A quantum Hall bilayer at total filling 2/5 of graphene's N = 2 Landau level, with bare Coulomb repulsion

Spin-polarized electrons, half in each of two infinite planes, are confined to graphene's N = 2 Landau level, at total filling ν = 2/5, with no tunnelling. Lengths are in magnetic lengths ℓ, and energies in e²/ℓ. The pair potential is v(r) = 1/r, with transform v̂(k) = 2π/k. The level's form factor is F = 1 − (3/4)x + (1/16)x², with x = k². Between the layers it is v_o = v(√(r² + d²)), for separations d = 0.3, 0.8 and 2. We bound ε, the least interaction energy per particle less the uniform mean field, in this projected model.

Bounds are rounded outwards: lower ones and their terms down, and upper ones (the trial states' energies) up. Gaps and percentages come from the printed numbers.

A particle has on average aₘ ≥ 0 partners of relative angular momentum m in its own layer, and bₘ ≥ 0 in the other. The guiding centres Rⱼ have three nonnegative structure factors s = ⟨|Σⱼσⱼ exp(ik·Rⱼ)|²⟩/N, averaged over angles. In s₊, σ = 1 and the mean density's peak is removed; in s₋, σ = ±1 by layer; and in sₓ, σ flips the layer. With [f] = ∫s f exp(−x/2) dx, x = k² and Laguerre's Lₘ(x),

aₘ = 2/5 − 2(−1)ᵐ + ([Lₘ]₊ + [Lₘ]₋)/2, bₘ = 2/5 + ([Lₘ]₊ − [Lₘ]₋)/2, [Lₘ]ₓ = (−1)ᵐ(2 − bₘ).

The last relation holds because swapping a pair's labels is, by the statistics, swapping its positions. Likewise aₘ = 0 for even m. With U_± = F²(v̂ ± v̂_o)/(8π), ε = ε₀ + ([U₊]₊ + [U₋]₋)/2, where ε₀ = −½∫(U₊ + U₋) exp(−x/2) dx = −0.35495, rounded down. Since s ≥ 0, any W ≤ U has [W] ≤ [U], and any Y ≥ 0 has [Y] ≥ 0. A certificate is a W whose moment the constraints bound from below. Interval arithmetic proves each inequality for all x > 0.

d = 0.3.
W₊ = 0.0572L₀ + 0.0052L₁ + 0.0351L₂ + 0.0299L₃ + 0.01485L₄ + 0.0022L₅ = 0.14445 − 0.2355x + 0.2359x²/2 − 0.1113x³/6 + 0.02585x⁴/24 − 0.0022x⁵/120 ≤ U₊
W₋ = 0.025L₀ + 0.0053L₁ + 0.0148L₂ + 0.0115L₃ + 0.00575L₄ + 0.0007L₅ = 0.06305 − 0.0959x + 0.0908x²/2 − 0.0415x³/6 + 0.00925x⁴/24 − 0.0007x⁵/120 ≤ U₋
Y = 0.0001L₀ − 0.0001L₁ + 0.0001L₂ = 0.0001 − 0.0001x + 0.0001x²/2 ≥ 0

x | 0.5 | 1 | 1.4 | 1.6 | 2.2 | 4.9 | 7.5 | 9.8
U₊ | 0.2625 | 0.0425 | 0.0019 | 0.0005 | 0.0334 | 0.2359 | 0.1618 | 0.0134
W₊ | 0.0539 | 0.0094 | −0.0009 | 0.0005 | 0.0240 | 0.2092 | 0.1600 | −0.0172
U₋ | 0.0277 | 0.0063 | 0.0003 | 0.0001 | 0.0073 | 0.0756 | 0.0629 | 0.0059
W₋ | 0.0256 | 0.0060 | 0.0002 | −0.00003 | 0.0069 | 0.0752 | 0.0606 | 0.0012
Y | 0.0001 | 0.0001 | 0.0001 | 0.0001 | 0.0001 | 0.0008 | 0.0022 | 0.0039

So [W₊]₊ + [W₋]₋ − [Y]ₓ = 0.1952 − 0.2889ν + 0.0323b₀ + 0.0105a₁ + 0.0204b₂ + 0.0414a₃ + 0.0184b₃ + 0.0091b₄ + 0.0029a₅ + 0.0015b₅, and ε ≥ −0.3550 + 0.0398 = −0.3152.

d = 0.8.
W₊ = 0.0547L₀ + 0.0116L₁ + 0.0319L₂ + 0.0257L₃ + 0.01265L₄ + 0.00205L₅ = 0.1386 − 0.21335x + 0.2054x²/2 − 0.0968x³/6 + 0.0229x⁴/24 − 0.00205x⁵/120 ≤ U₊
W₋ = 0.047L₀ + 0.0117L₁ + 0.0269L₂ + 0.0216L₃ + 0.01105L₄ + 0.00215L₅ = 0.1204 − 0.18525x + 0.1795x²/2 − 0.0873x³/6 + 0.0218x⁴/24 − 0.00215x⁵/120 ≤ U₋
Y = 0.0002L₀ − 0.0001L₁ + 0.0002L₂ + 0.0001L₄ − 0.0001L₅ = 0.0003 − 0.0002x − 0.0002x²/2 + 0.0006x³/6 − 0.0004x⁴/24 + 0.0001x⁵/120 ≥ 0

x | 0.5 | 1 | 1.5 | 2.1 | 5 | 7.2 | 9.9 | 13.1
U₊ | 0.2275 | 0.0354 | 0.0001 | 0.0203 | 0.1840 | 0.1400 | 0.0077 | 0.2633
W₊ | 0.0556 | 0.0128 | −0.0001 | 0.0119 | 0.1657 | 0.1384 | −0.0210 | 0.2084
U₋ | 0.0627 | 0.0134 | 0.00003 | 0.0106 | 0.1313 | 0.1107 | 0.0065 | 0.2357
W₋ | 0.0484 | 0.0112 | −0.0002 | 0.0094 | 0.1309 | 0.1029 | −0.0135 | 0.2241
Y | 0.0002 | 0.0001 | 0.00003 | 0.0001 | 0.0015 | 0.0023 | 0.0047 | 0.0360

So [W₊]₊ + [W₋]₋ − [Y]ₓ = 0.2174 − 0.2772ν + 0.0079b₀ + 0.0233a₁ + 0.0052b₂ + 0.0473a₃ + 0.0041b₃ + 0.0017b₄ + 0.0042a₅, and ε ≥ −0.35495 + 0.05326 = −0.30169.

d = 2.
W₊ = 0.05645L₀ + 0.014L₁ + 0.03205L₂ + 0.0261L₃ + 0.0133L₄ + 0.00275L₅ = 0.14465 − 0.22335x + 0.21765x²/2 − 0.1068x³/6 + 0.02705x⁴/24 − 0.00275x⁵/120 ≤ U₊
W₋ = 0.05625L₀ + 0.0141L₁ + 0.03175L₂ + 0.0261L₃ + 0.0134L₄ + 0.00285L₅ = 0.14445 − 0.22375x + 0.21895x²/2 − 0.1082x³/6 + 0.02765x⁴/24 − 0.00285x⁵/120 ≤ U₋
Y = 0.0002L₀ − 0.0001L₁ + 0.0001L₂ − 0.0001L₃ + 0.0001L₄ − 0.0001L₅ = 0.0001 + 0.0003x − 0.0006x²/2 + 0.0007x³/6 − 0.0004x⁴/24 + 0.0001x⁵/120 ≥ 0

x | 0.5 | 1 | 1.5 | 2 | 4 | 5.5 | 5.9 | 9.2
U₊ | 0.1804 | 0.0277 | 0.0001 | 0.0117 | 0.1273 | 0.1639 | 0.1619 | 0.0307
W₊ | 0.0580 | 0.0134 | −0.0001 | 0.0082 | 0.1183 | 0.1627 | 0.1612 | 0.0041
U₋ | 0.1098 | 0.0211 | 0.00005 | 0.0104 | 0.1227 | 0.1609 | 0.1594 | 0.0306
W₋ | 0.0578 | 0.0133 | −0.0001 | 0.0083 | 0.1175 | 0.1598 | 0.1577 | −0.0023
Y | 0.0002 | 0.0002 | 0.0002 | 0.0002 | 0.0006 | 0.0010 | 0.0011 | 0.0038

So [W₊]₊ + [W₋]₋ − [Y]ₓ = 0.2332 − 0.2893ν + 0.0004b₀ + 0.0281a₁ + 0.0004b₂ + 0.0522a₃ + 0.0001b₃ + 0.0056a₅, and ε ≥ −0.35495 + 0.05874 = −0.29621.

Upper bounds come from Hartree–Fock states. In a coherent one every electron is in the layers' even superposition, and in a staggered one each layer has its own shifted copy of the pattern.

State | d = 0.3 | d = 0.8 | d = 2
coherent uniform occupation | −0.129 | −0.1178 | −0.1031
coherent stripes | −0.265 (period 5.6) | −0.2448 (period 5.6) | −0.2157 (period 5.6)
coherent triangular Wigner crystal | −0.251 | −0.2353 | −0.2082
coherent triangular crystal of 2-particle bubbles | −0.273 | −0.2527 | −0.2225
coherent triangular crystal of 3-particle bubbles | −0.264 | −0.2450 | −0.2166
coherent triangular crystal of 4-particle bubbles | −0.243 | −0.2268 | −0.2025
staggered stripes | −0.257 (period 10.6) | −0.2350 (period 6.1) | −0.2348 (period 5.7)
staggered triangular Wigner crystal | −0.265 | −0.2668 | −0.2675
staggered square Wigner crystal | −0.261 | −0.2629 | −0.2634
staggered square crystal of 2-particle bubbles | −0.273 | −0.2592 | −0.2407

Optimized lower bounds follow, first from the pair constraints up to a given m, and last with one group of them left out.

Constraints | d = 0.3 | d = 0.8 | d = 2 | Time
s ≥ 0 alone | −0.355 | −0.3550 | −0.3550 | –
m ≤ 1 | −0.355 | −0.3550 | −0.3550 | 0.08 s
m ≤ 3 | −0.339 | −0.3328 | −0.3318 | 0.1 s
m ≤ 5 | −0.315 | −0.3004 | −0.2949 | 0.1 s
m ≤ 7 | −0.315 | −0.2995 | −0.2924 | 0.2 s
m ≤ 11 | −0.314 | −0.2992 | −0.2923 | 0.4 s
m ≤ 15 | −0.314 | −0.2990 | −0.2921 | 0.6 s
m ≤ 19 | −0.314 | −0.2989 | −0.2919 | 0.7 s
m ≤ 19 without the statistics' zeros | −0.314 | −0.2990 | −0.2922 | –
m ≤ 18 without aₘ ≥ 0 | −0.354 | −0.3527 | −0.3527 | –
m ≤ 19 without bₘ ≥ 0 | −0.324 | −0.3016 | −0.2921 | –
m ≤ 19 without sₓ ≥ 0 | −0.314 | −0.2989 | −0.2919 | –

With gaps relative to the best trial energy:
At d = 0.3, −0.314 ≤ ε ≤ −0.273 (15%).
At d = 0.8, −0.2989 ≤ ε ≤ −0.2668 (12%).
At d = 2, −0.2919 ≤ ε ≤ −0.2675 (9.1%).

The first amplitudes at the relaxations' optima are uncertified, and 0 means under 0.0005.

m | 0 | 1 | 2 | 3 | 4 | 5 | 6 | 7
pseudopotential Vₘ in a layer | 0.545 | 0.400 | 0.394 | 0.346 | 0.291 | 0.244 | 0.218 | 0.199
d = 0.3, Vₘ across | 0.490 | 0.386 | 0.361 | 0.321 | 0.278 | 0.241 | 0.216 | 0.198
d = 0.3, aₘ | 0 | 0 | 0 | 0 | 0 | 0 | 0 | 2.94
d = 0.3, bₘ | 0 | 1.21 | 0 | 0 | 0 | 0 | 3.03 | 0.64
d = 0.8, Vₘ across | 0.418 | 0.353 | 0.321 | 0.288 | 0.257 | 0.231 | 0.210 | 0.194
d = 0.8, aₘ | 0 | 0 | 0 | 0 | 0 | 0 | 0 | 1.71
d = 0.8, bₘ | 0 | 1.29 | 0 | 0 | 0 | 0 | 3.20 | 0
d = 2, Vₘ across | 0.305 | 0.276 | 0.253 | 0.233 | 0.216 | 0.201 | 0.188 | 0.177
d = 2, aₘ | 0 | 0 | 0 | 0 | 0 | 0 | 0 | 0.85
d = 2, bₘ | 0 | 1.33 | 0 | 0 | 0 | 0.67 | 2.10 | 0